Choosing N-representability conditions beyond P, Q and G: four Si–H σ bonds of [H₂N···H···SiH₃]⁻ with H1 2.30 Å from N and 1.47 Å from Si

The reacting complex [H₂N···H···SiH₃]⁻, with H1 2.30 Å from N and 1.47 Å from Si, in a straight line. Bond lengths in Å: Si–H6, Si–H7, Si–H8 1.46. We keep 8 electrons in 8 localized RHF/cc-pVDZ orbitals, and freeze the other 20. Filled in the mean field: 1 = σ(Si–H6), 2 = σ(Si–H7), 3 = σ(Si–H8), 4 = σ(H1–Si). Empty: 5 = σ*(Si–H6), 6 = σ*(Si–H7), 7 = σ*(Si–H8), 8 = σ*(H1–Si).

H = Σ h_pq E_pq + ½ Σ (pq|rs)(E_pq E_rs − δ_qr E_ps), where E_pq = a_p†a_q + b_p†b_q, and a and b annihilate up and down electrons. Our bounds are for this finite model, defined by these rounded integrals, with h_pq = h_qp, (pq|rs) = (qp|rs) = (rs|pq) and all others zero. Repulsion integrals under 15 were replaced by their mean field. All energies are in millihartree.
h11 = −2612, h22 = −2612, h33 = −2612, h44 = −2594, h55 = −2046, h66 = −2046, h77 = −2046, h88 = −1949, h12 = −60, h13 = −60, h14 = −69, h15 = −157, h16 = −63, h17 = −63, h18 = 64, h23 = −60, h24 = −70, h25 = −63, h26 = −157, h27 = −63, h28 = 64, h34 = −70, h35 = −63, h36 = −63, h37 = −157, h38 = 64, h45 = −63, h46 = −63, h47 = −63, h48 = 167, h56 = −14, h57 = −13, h58 = −28, h67 = −14, h68 = −25, h78 = −27
(11|11) = 589, (11|22) = 267, (11|33) = 267, (11|44) = 275, (11|55) = 479, (11|66) = 297, (11|77) = 297, (11|88) = 279, (22|22) = 589, (22|33) = 267, (22|44) = 275, (22|55) = 297, (22|66) = 478, (22|77) = 297, (22|88) = 279, (33|33) = 589, (33|44) = 275, (33|55) = 297, (33|66) = 297, (33|77) = 479, (33|88) = 279, (44|44) = 581, (44|55) = 305, (44|66) = 305, (44|77) = 305, (44|88) = 499, (55|55) = 443, (55|66) = 314, (55|77) = 314, (55|88) = 299, (66|66) = 442, (66|77) = 314, (66|88) = 299, (77|77) = 443, (77|88) = 299, (88|88) = 480
(15|15) = 108, (16|16) = 16, (17|17) = 16, (25|25) = 16, (26|26) = 108, (27|27) = 16, (35|35) = 16, (36|36) = 16, (37|37) = 108, (45|45) = 19, (46|46) = 19, (47|47) = 19, (48|48) = 116, (56|56) = 22, (57|57) = 22, (58|58) = 18, (67|67) = 22, (68|68) = 18, (78|78) = 18
(11|15) = −90, (11|25) = 32, (11|26) = 41, (11|35) = 32, (11|37) = 41, (11|45) = 32, (11|48) = −41, (11|56) = 24, (11|57) = 24, (11|58) = −28, (11|67) = −17, (11|68) = 17, (11|78) = 17, (22|15) = 41, (22|16) = 32, (22|26) = −90, (22|36) = 32, (22|37) = 41, (22|46) = 32, (22|48) = −41, (22|56) = 24, (22|57) = −17, (22|58) = 17, (22|67) = 24, (22|68) = −28, (22|78) = 17, (33|15) = 41, (33|17) = 32, (33|26) = 41, (33|27) = 32, (33|37) = −90, (33|47) = 32, (33|48) = −41, (33|56) = −17, (33|57) = 24, (33|58) = 17, (33|67) = 24, (33|68) = 17, (33|78) = −28, (44|15) = 41, (44|18) = −32, (44|26) = 41, (44|28) = −32, (44|37) = 41, (44|38) = −32, (44|48) = 79, (44|56) = −21, (44|57) = −21, (44|67) = −21, (55|15) = −58, (55|25) = 18, (55|26) = 39, (55|35) = 18, (55|37) = 39, (55|45) = 17, (55|48) = −39, (66|15) = 39, (66|16) = 18, (66|26) = −58, (66|36) = 18, (66|37) = 39, (66|46) = 17, (66|48) = −39, (77|15) = 39, (77|17) = 18, (77|26) = 39, (77|27) = 18, (77|37) = −58, (77|47) = 17, (77|48) = −39, (88|15) = 36, (88|18) = −24, (88|26) = 35, (88|28) = −24, (88|37) = 36, (88|38) = −24, (88|48) = 90
(45|58) = −15, (46|68) = −15, (47|78) = −15

How cheaply can we bound the energy E of the lowest singlet to within 0.3? The variational 2-RDM (two-electron reduced density matrix) lower bound, or bootstrap, is a semidefinite program. Its unknowns are the one- and two-body moments (expectation values), and it minimizes ⟨H⟩ under conditions that the true state meets. The moments that it finds, the minimizer, need not be those of any state. They can be taken real, and averaged over spin rotations. We start with the sum rules ⟨N⟩ = 8, ⟨E_pq N⟩ = 8⟨E_pq⟩ and ⟨S²⟩ = 0, and with ⟨O†O⟩ ≥ 0 for every O that removes two electrons (the P condition), adds two (Q) or moves one (G). At each step we try further conditions, going on to larger ones, up to a limit, if none gains much. We shortlist them by their results, and from that list keep the cheapest that meets the target, or else the cheapest that gains at least half as much as the best.

For orbital 1, say, α1 = a1†a1, β1 = b1†b1, α1′ = 1 − α1, n1 = E11, m1 = 2 − n1, S1 is its spin, and z1, s1 and d1 project on zero, single and double occupation. A configuration lists the number of electrons in each orbital. The upper bound comes from a trial state, here the lowest singlet eigenvector, at −12048.929. Its main configurations, with their weights rounded down, are 22220000 96.6%, 22200002 0.85%, 20220200 0.75%, 22020020 0.75%, 02222000 0.75%. Numbers are computed in floating point unless they are called proved. Proved bounds are rounded outwards. Unproved energies and gains can be off by 1 in their last digit, as we round them so that they add up. Working uses the printed numbers, an expectation value given without working uses the unrounded moments, and a 0 may be a small number rounded.

Step 1. P, Q and G give −12053.946, which leaves a gap of 5.017. We show a few of the moments, rounded, in units of 10⁻⁴. We mostly pick ones that differ a lot from the trial state's, or that a test below depends on.
moment | meaning | trial state | minimizer
d7 | σ*(Si–H8) doubly occupied | 81 | 103
n5n8 | electrons in σ*(Si–H6) times electrons in σ*(H1–Si) | 3 | 227
n6n8 | electrons in σ*(Si–H7) times electrons in σ*(H1–Si) | 3 | 225
n7n8 | electrons in σ*(Si–H8) times electrons in σ*(H1–Si) | 3 | 227
E51² | a pair from σ(Si–H6) to σ*(Si–H6) | −1748 | −1934
E73² | a pair from σ(Si–H8) to σ*(Si–H8) | −1748 | −1934
E75m4 | an electron from σ*(Si–H6) to σ*(Si–H8), times holes in σ(H1–Si) | 0 | −94
Against the trial state, the minimizer changes the terms of H that move no electrons by +9.59. Among the others, it saves most on moving a pair from σ(Si–H8) to σ*(Si–H8) (−2.01), then a pair from σ(Si–H6) to σ*(Si–H6) (−2.01), then a pair from σ(Si–H7) to σ*(Si–H7) (−2.01).
With K = n5 + n6 + n7 + n8 electrons excited, ⟨K(K − 1)⟩/⟨K⟩ would be 1 for double excitations alone. It is 1.05 in the trial state and 3.82 in the minimizer, whose excitations come in larger bunches.

To find the numbered tests, we scan thousands of simple inequalities at the minimizer, and pick a few that it breaks, favouring short ones with a large estimated gain.

Erdahl's T2 condition is ⟨O†O + OO†⟩ ≥ 0 for any sum O of products of a creator followed by two annihilators. The three-body terms cancel.
(1) This tests the amplitude for moving an electron from σ*(Si–H7) to σ*(Si–H8) with the T2 operators u = b7†a4a7, v = b5†a4a7 and w = b6†a4a7, writing (u,v) for ⟨u†v + vu†⟩.
(u,u) = ⟨α4α7β7′ + α4′α7′β7⟩ = ⟨½ n7 − d7 + ⅔ S4·S7⟩ = ½(207) − 103 + ⅔(0) = 0.5
(v,v) = ⟨α4β5′α7 + α4′β5α7′⟩ = ⟨½ n7 + ¼ m4n5 − ¼ m4n7 − ¼ n5n7 + ⅓ S4·S5 + ⅓ S4·S7 + ⅓ S5·S7⟩ = ½(207) + ¼(233) − ¼(233) − ¼(169) + ⅓(0) + ⅓(0) + ⅓(1) ≈ 62
(w,w) = ⟨α4β6′α7 + α4′β6α7′⟩ = ⟨½ n7 + ¼ m4n6 − ¼ m4n7 − ¼ n6n7 + ⅓ S4·S6 + ⅓ S4·S7 + ⅓ S6·S7⟩ = ½(207) + ¼(232) − ¼(233) − ¼(169) + ⅓(0) + ⅓(0) + ⅓(1) ≈ 61
(u,v) = ⟨b7†b5α4′ − b7†b5α7⟩ = ⟨−½ E75n7 + ⅓ E75m4 − ⅙ E74E45⟩ = −½(1) + ⅓(−94) − ⅙(−50) = −23.5
(u,w) = ⟨b7†b6α4′ − b7†b6α7⟩ = ⟨−½ E76n7 + ⅓ E76m4 − ⅙ E74E46⟩ = −½(2) + ⅓(−94) − ⅙(−49) ≈ −24.2
(v,w) = ⟨b6†b5α4′ − b6†b5α7⟩ = ⟨⅓ E65m4 − ⅓ E65n7 − ⅙ E64E45 − ⅙ E75E67⟩ = ⅓(−93) − ⅓(−57) − ⅙(−49) − ⅙(33) ≈ −9.3
For O = 4u + v + w, (O,O) = 16(0.5) + 62 + 61 + 8(−23.5) + 8(−24.2) + 2(−9.3) ≈ −269, which is impossible. The trial state gives 132.

T1 is like T2, but for products of three annihilators. T2′ extends T2 by letting each of its two squares add its own single annihilators, on any of the same orbitals, to O. Braces limit O to some orbitals. Three sets in braces give the orbitals for each of O's three factors. Doublet or quartet limits O to that spin.
A condition's cost is its number of Lagrange multipliers: one for an equation or inequality, and r(r + 1)/2 for each spin block with r rows, which makes 6304 for P, Q and G. Its least eigenvalue is that of its matrix at the current minimizer, in the moments' units, with a row for each distinct product of operators. Its gain is the rise in the bound when we add it and solve again.
To search for good orbitals for a type of condition, we estimate the gains of many choices, solve with up to three of the most promising, and list the best. Other candidates may just take the orbitals of a numbered test. In all we solve with 11 conditions, and list 6.
condition | cost | least eigenvalue | gain
T2 on {5,6,7}†{4}{7} | 27 | −17 | 0.180
T2′ on {2,4} | 81 | −0.93 | 0.002
quartet T2 on {5,6,7,8} | 300 | −28 | 1.177
T2′ on {5,6,7}†{4}{6,7,8} | 451 | −30 | 0.577
T2 on {3,5,6,7,8}†{4}{6,7,8} | 585 | −31 | 0.694
T1 on {4}{1,2,3,8}{5,6,7,8} | 616 | −19 | 0.790
We keep quartet T2 on {5,6,7,8}, and the gap falls to 3.840.

Step 2.
moment | meaning | trial state | minimizer
m1m4 | holes in σ(Si–H6) times holes in σ(H1–Si) | 4 | 215
m1n8 | holes in σ(Si–H6) times electrons in σ*(H1–Si) | 4 | 214
m4n5 | holes in σ(H1–Si) times electrons in σ*(Si–H6) | 9 | 228
m4n7 | holes in σ(H1–Si) times electrons in σ*(Si–H8) | 9 | 227
E84² | a pair from σ(H1–Si) to σ*(H1–Si) | −1867 | −1980
⟨K(K − 1)⟩/⟨K⟩ is 3.75, against 1.05 in the trial state.

(2) This tests the amplitude for moving a pair from σ(H1–Si) to σ*(H1–Si) with the T2 operators u = b4†a1a8, v = b1†a4a8 and w = b8†a1a4.
(u,u) = ⟨α1β4′α8 + α1′β4α8′⟩ = ⟨½ m1 − ¼ m1m4 − ¼ m1n8 + ¼ m4n8 + ⅓ S1·S4 + ⅓ S1·S8 + ⅓ S4·S8⟩ = 91
(v,v) = ⟨β1′α4α8 + β1α4′α8′⟩ = ⟨½ m4 − ¼ m1m4 + ¼ m1n8 − ¼ m4n8 + ⅓ S1·S4 + ⅓ S1·S8 + ⅓ S4·S8⟩ = 11
(w,w) = ⟨α1α4β8′ + α1′α4′β8⟩ = ⟨1 − ½ m1 − ½ m4 − ½ n8 + ¼ m1m4 + ¼ m1n8 + ¼ m4n8 + ⅓ S1·S4 + ⅓ S1·S8 + ⅓ S4·S8⟩ = 9895
(u,v) = ⟨−a4†b4†b1a1⟩ = ⟨−½ E41²⟩ = −21
(u,w) = ⟨−a8†b8†b4a4⟩ = ⟨−½ E84²⟩ = 990
(v,w) = ⟨a8†b8†b1a1⟩ = ⟨½ E81²⟩ = 30
For O = 10u + 7v − w, (O,O) = 100(91) + 49(11) + 9895 + 140(−21) − 20(990) − 14(30) = −3626, which is impossible. The trial state gives 6543. Mixing in 3626/10169 ≈ 36% of the trial state would repair it, so alone it can close at most that much of the gap.

The Brillouin conditions are ⟨[H, E_pq]⟩ = 0, which holds in any eigenstate.
We solve with 29 conditions, and list 12. From a long list like this one we also drop some at random, but never the best of all.
condition | cost | least eigenvalue | gain
(2) alone | 1 | – | 0.036
Brillouin conditions | 28 | – | 0.034
T2 on {2,4} | 39 | −0.88 | 0.001
quartet T2 on {3,4,8} | 45 | −27 | 0.130
T2′ on {4,5,6,7}†{4}{8} | 181 | −9.0 | 0.061
T1 on {4}{1,2,3,8}{5,6,7,8} | 616 | −20 | 0.354
T1 on {2,3,6,7,8} | 875 | −22 | 0.341
T2 on {3,4,6,8}†{4,8}{3,4,6,8} | 1386 | −82 | 0.413
T1 on {6,7,8}{2,3,4,6,8}{2,3,4,7,8} | 2143 | −44 | 0.961
T2 on {1,4,6,8} | 2380 | −85 | 0.429
T1 on {2,3,4,6,7,8} | 2695 | −44 | 1.012
quartet T2 on {4,6,7,8}†{1,4,5,6,7,8}{2,4,5,6,7,8} | 3570 | −33 | 0.745
We keep T1 on {6,7,8}{2,3,4,6,8}{2,3,4,7,8}, and the gap falls to 2.879.

Step 3.
moment | meaning | trial state | minimizer
m1m2 | holes in σ(Si–H6) times holes in σ(Si–H7) | 3 | 157
m4n5 | holes in σ(H1–Si) times electrons in σ*(Si–H6) | 9 | 203
n5n8 | electrons in σ*(Si–H6) times electrons in σ*(H1–Si) | 3 | 194
E21² | a pair from σ(Si–H6) to σ(Si–H7) | 30 | 65
E51² | a pair from σ(Si–H6) to σ*(Si–H6) | −1748 | −1865
⟨K(K − 1)⟩/⟨K⟩ is 2.94, against 1.05 in the trial state.

(3) This tests the amplitude for moving a pair from σ(Si–H6) to σ(Si–H7) with the T2 operators u = b1†a2a6, v = b6†a2a6, w = b1†a1a2 and x = b2†a1a6.
(u,u) = ⟨β1′α2α6 + β1α2′α6′⟩ = ⟨½ m2 − ¼ m1m2 + ¼ m1n6 − ¼ m2n6 + ⅓ S1·S2 + ⅓ S1·S6 + ⅓ S2·S6⟩ = 5
(v,v) = ⟨α2α6β6′ + α2′α6′β6⟩ = ⟨½ n6 − d6 + ⅔ S2·S6⟩ = 2
(w,w) = ⟨α1β1′α2 + α1′β1α2′⟩ = ⟨½ m1 − z1 + ⅔ S1·S2⟩ = 3
(x,x) = ⟨α1β2′α6 + α1′β2α6′⟩ = ⟨½ m1 − ¼ m1m2 − ¼ m1n6 + ¼ m2n6 + ⅓ S1·S2 + ⅓ S1·S6 + ⅓ S2·S6⟩ = 106
(u,v) = ⟨b6†b1α2′ − b6†b1α6⟩ = ⟨−½ E61n6 + ⅓ E61m2 − ⅙ E62E21⟩ = 6
(u,w) = ⟨−a6†a1β1′ + a6†a1α2′⟩ = ⟨−½ E61m1 + ⅙ E61m2 + ⅙ E62E21⟩ = 5
(u,x) = ⟨−a2†b2†b1a1⟩ = ⟨−½ E21²⟩ = −32
(v,w) = ⟨a1†b6†b1a6⟩ = ⟨−⅔ S1·S6⟩ = 0
(v,x) = ⟨−a1†b6†b2a2⟩ = ⟨−½ E12E62⟩ = 2
(w,x) = ⟨−a6†b1†b2a2⟩ = ⟨−½ E12E62⟩ = 2
For O = 3u − 2v − w + x, (O,O) = 9(5) + 4(2) + 3 + 106 − 12(6) − 6(5) + 6(−32) + 4(0) − 4(2) − 2(2) = −144, which is impossible. The trial state gives 90.

We can ask that a few orbitals have a positive reduced density matrix, with only the electron numbers and spins that the other orbitals can complete. Its higher moments are new unknowns, shared with any other condition on those orbitals. A density matrix has a row for each allowed state. Higher moments are chosen to make the least eigenvalue as large as possible, even where kept conditions share them.
We solve with 13 conditions, and list 8.
condition | cost | least eigenvalue | gain
(3) with any coefficients | 10 | −10 | 0.053
density matrix of {1,5,6,7} | 945 | −1.2 | 0.689
T1 on {2,3,4,6,7,8} | 2695 | −1.9 | 0.051
T2′ on {1,5,6,7} | 2928 | −51 | 0.493
T2 on {1,2,3,4,5,8}†{1,5}{1,3,4,5} | 3093 | −58 | 0.445
T2′ on {1,2,4,5,6}†{1,2,5}{2,5,6} | 3705 | −46 | 0.380
T1 on {1,2,4,5,6,7,8} | 6958 | −34 | 1.241
T2 on {1,3,4,5,7}†{1,3,5,7}{1,3,4,5,7} | 8535 | −61 | 0.654
The last addition has cut the gain of T1 on {2,3,4,6,7,8} from 1.012 to 0.051. We keep the density matrix of {1,5,6,7}, and the gap falls to 2.190.

Step 4.
moment | meaning | trial state | minimizer
m1n8 | holes in σ(Si–H6) times electrons in σ*(H1–Si) | 4 | 195
m4n8 | holes in σ(H1–Si) times electrons in σ*(H1–Si) | 355 | 390
n5n8 | electrons in σ*(Si–H6) times electrons in σ*(H1–Si) | 3 | 199
E51² | a pair from σ(Si–H6) to σ*(Si–H6) | −1748 | −1828
E73² | a pair from σ(Si–H8) to σ*(Si–H8) | −1748 | −1817
Against the trial state, the minimizer changes the terms of H that move no electrons by +5.37. Among the others, it saves most on moving a pair from σ(Si–H6) to σ*(Si–H6) (−0.87), then a pair from σ(Si–H8) to σ*(Si–H8) (−0.74), then a pair from σ(H1–Si) to σ*(H1–Si) (−0.74).
⟨K(K − 1)⟩/⟨K⟩ is 2.39, against 1.05 in the trial state.

(4) An odd number of electrons in σ(Si–H6), σ(H1–Si) and σ*(H1–Si) leaves a net spin. With Y = m1 + m4 − n8 − 1 and T = S1 + S4 + S8, Y + 2Tz is odd, so its square is at least 1, and averaging over rotations gives 3Y² + 4T² ≥ 3.
⟨Y²⟩ = ⟨1 − m1 − m4 + 3 n8 + 2 z1 + 2 z4 + 2 d8 + 2 m1m4 − 2 m1n8 − 2 m4n8⟩ = 10000 − 190 − 212 + 3(197) + 2(90) + 2(102) + 2(96) + 2(164) − 2(195) − 2(390) = 9923
⟨T²⟩ = ⟨¾ s1 + ¾ s4 + ¾ s8 + 2 S1·S4 + 2 S1·S8 + 2 S4·S8⟩ = ¾(9) + ¾(8) + ¾(5) + 2(−2) + 2(−1) + 2(0) = 10.5
⟨3Y² + 4T² − 3⟩ = 3(9923) + 4(10.5) − 30000 = −189, which is impossible. The trial state gives 15.5.

A triangle inequality says that the probabilities of an occupation pattern on three spin orbitals and of its opposite have a nonnegative sum.
We solve with 9 conditions, and list 7.
condition | cost | least eigenvalue | gain
(4) alone | 1 | – | 0.049
Brillouin conditions | 28 | – | 0.034
(4) for every choice of orbitals | 56 | – | 0.049
all triangle inequalities | 1120 | −7.6 | 0.049
quartet T2 on {1,3,4,5,8} | 1275 | −23 | 0.430
T2′ on {1,2,3,4,5,8}†{1,4}{3,4,5,8} | 6156 | −51 | 0.648
T2 on {1,2,3,4,5,8}†{1,4,5}{3,4,5,8} | 8745 | −45 | 0.596
We keep quartet T2 on {1,3,4,5,8}, and the gap falls to 1.760.

Step 5.
moment | meaning | trial state | minimizer
m1m2 | holes in σ(Si–H6) times holes in σ(Si–H7) | 3 | 40
m1n8 | holes in σ(Si–H6) times electrons in σ*(H1–Si) | 4 | 126
n5n8 | electrons in σ*(Si–H6) times electrons in σ*(H1–Si) | 3 | 128
E51² | a pair from σ(Si–H6) to σ*(Si–H6) | −1748 | −1817
E52m1 | an electron from σ(Si–H7) to σ*(Si–H6), times holes in σ(Si–H6) | 1 | 22
⟨K(K − 1)⟩/⟨K⟩ is 2.22, against 1.05 in the trial state.

(5) This tests the amplitude for moving an electron from σ(Si–H7) to σ*(Si–H6) with the T2 operators u = b2†a1a5, v = b2†a1a2, w = b5†a1a5 and x = b1†a2a5.
(u,u) = ⟨α1β2′α5 + α1′β2α5′⟩ = ⟨½ m1 − ¼ m1m2 − ¼ m1n5 + ¼ m2n5 + ⅓ S1·S2 + ⅓ S1·S5 + ⅓ S2·S5⟩ = 8
(v,v) = ⟨α1α2β2′ + α1′α2′β2⟩ = ⟨½ m2 − z2 + ⅔ S1·S2⟩ = 3
(w,w) = ⟨α1α5β5′ + α1′α5′β5⟩ = ⟨½ n5 − d5 + ⅔ S1·S5⟩ = 5
(x,x) = ⟨β1′α2α5 + β1α2′α5′⟩ = ⟨½ m2 − ¼ m1m2 + ¼ m1n5 − ¼ m2n5 + ⅓ S1·S2 + ⅓ S1·S5 + ⅓ S2·S5⟩ = 154
(u,v) = ⟨−a5†a2α1′ + a5†a2β2′⟩ = ⟨½ E52m2 − ⅙ E52m1 − ⅙ E51E12⟩ = −7
(u,w) = ⟨b5†b2α1′ − b5†b2α5⟩ = ⟨−½ E52n5 + ⅓ E52m1 − ⅙ E51E12⟩ = 6
(u,x) = ⟨−a2†b2†b1a1⟩ = ⟨−½ E21²⟩ = −25
(v,w) = ⟨−a2†b5†b2a5⟩ = ⟨⅔ S2·S5⟩ = −1
(v,x) = ⟨a5†b2†b1a1⟩ = ⟨½ E21E51⟩ = −2
(w,x) = ⟨−a2†b5†b1a1⟩ = ⟨−½ E21E51⟩ = 2
For O = 6u + 5v − 3w + x, (O,O) = 36(8) + 25(3) + 9(5) + 154 + 60(−7) − 36(6) + 12(−25) − 30(−1) + 10(−2) − 6(2) = −376, which is impossible. The trial state gives 96.

We solve with 11 conditions, and list 8.
condition | cost | least eigenvalue | gain
density matrix of {1,2,5} | 105 | −0.73 | 0.083
density matrices of {1,2,4,8} and {1,2,5,6} | 1890 | −0.79 | 0.696
T2 on {1,2,4,8} | 2380 | −31 | 0.285
T2′ on {1,2,4,8} | 2928 | −48 | 0.327
T2′ on {1,2,4,8}†{1,2,8}{1,2,4,5,6,8} | 8436 | −40 | 0.436
T2′ on {1,2,5,6,8} | 10455 | −34 | 0.344
all of T1 | 15792 | −15 | 1.002
T2 on {1,2,4,5,6,8}†{2,4,5,8}{1,2,4,5,6,8} | 22098 | −49 | 0.560
We keep the density matrices of {1,2,4,8} and {1,2,5,6}, and the gap falls to 1.064.

We stop here, as the program now has too many unknowns.

These five additions cost 6553, and fall short of the target. Leaving out each addition in turn would lose 0.079, 0.549, 0.304, 0.164 and 0.696. For comparison, P, Q and G would leave 0.972 with all of T1 at a cost of 15792, or 0.041 with all of T2′ at a cost of 164856.

For the conditions that we kept, the Lagrange multipliers write H as a constant plus terms with nonnegative expectation values (a sum-of-squares certificate, too long to print). Rounding them and the trial state, checking in exact arithmetic and rounding the result outwards proves −12049.994 ≤ E ≤ −12048.929.
Evaluating the certificate in the trial state shows where the remaining gap is, rounded so as to add up: 0.086 in P, 0.083 in Q, 0.210 in G, 0.066 in quartet T2 on {5,6,7,8}, 0.300 in T1 on {6,7,8}{2,3,4,6,8}{2,3,4,7,8}, 0.076 in the density matrix of {1,5,6,7}, 0.103 in quartet T2 on {1,3,4,5,8} and 0.140 in the density matrices of {1,2,4,8} and {1,2,5,6}.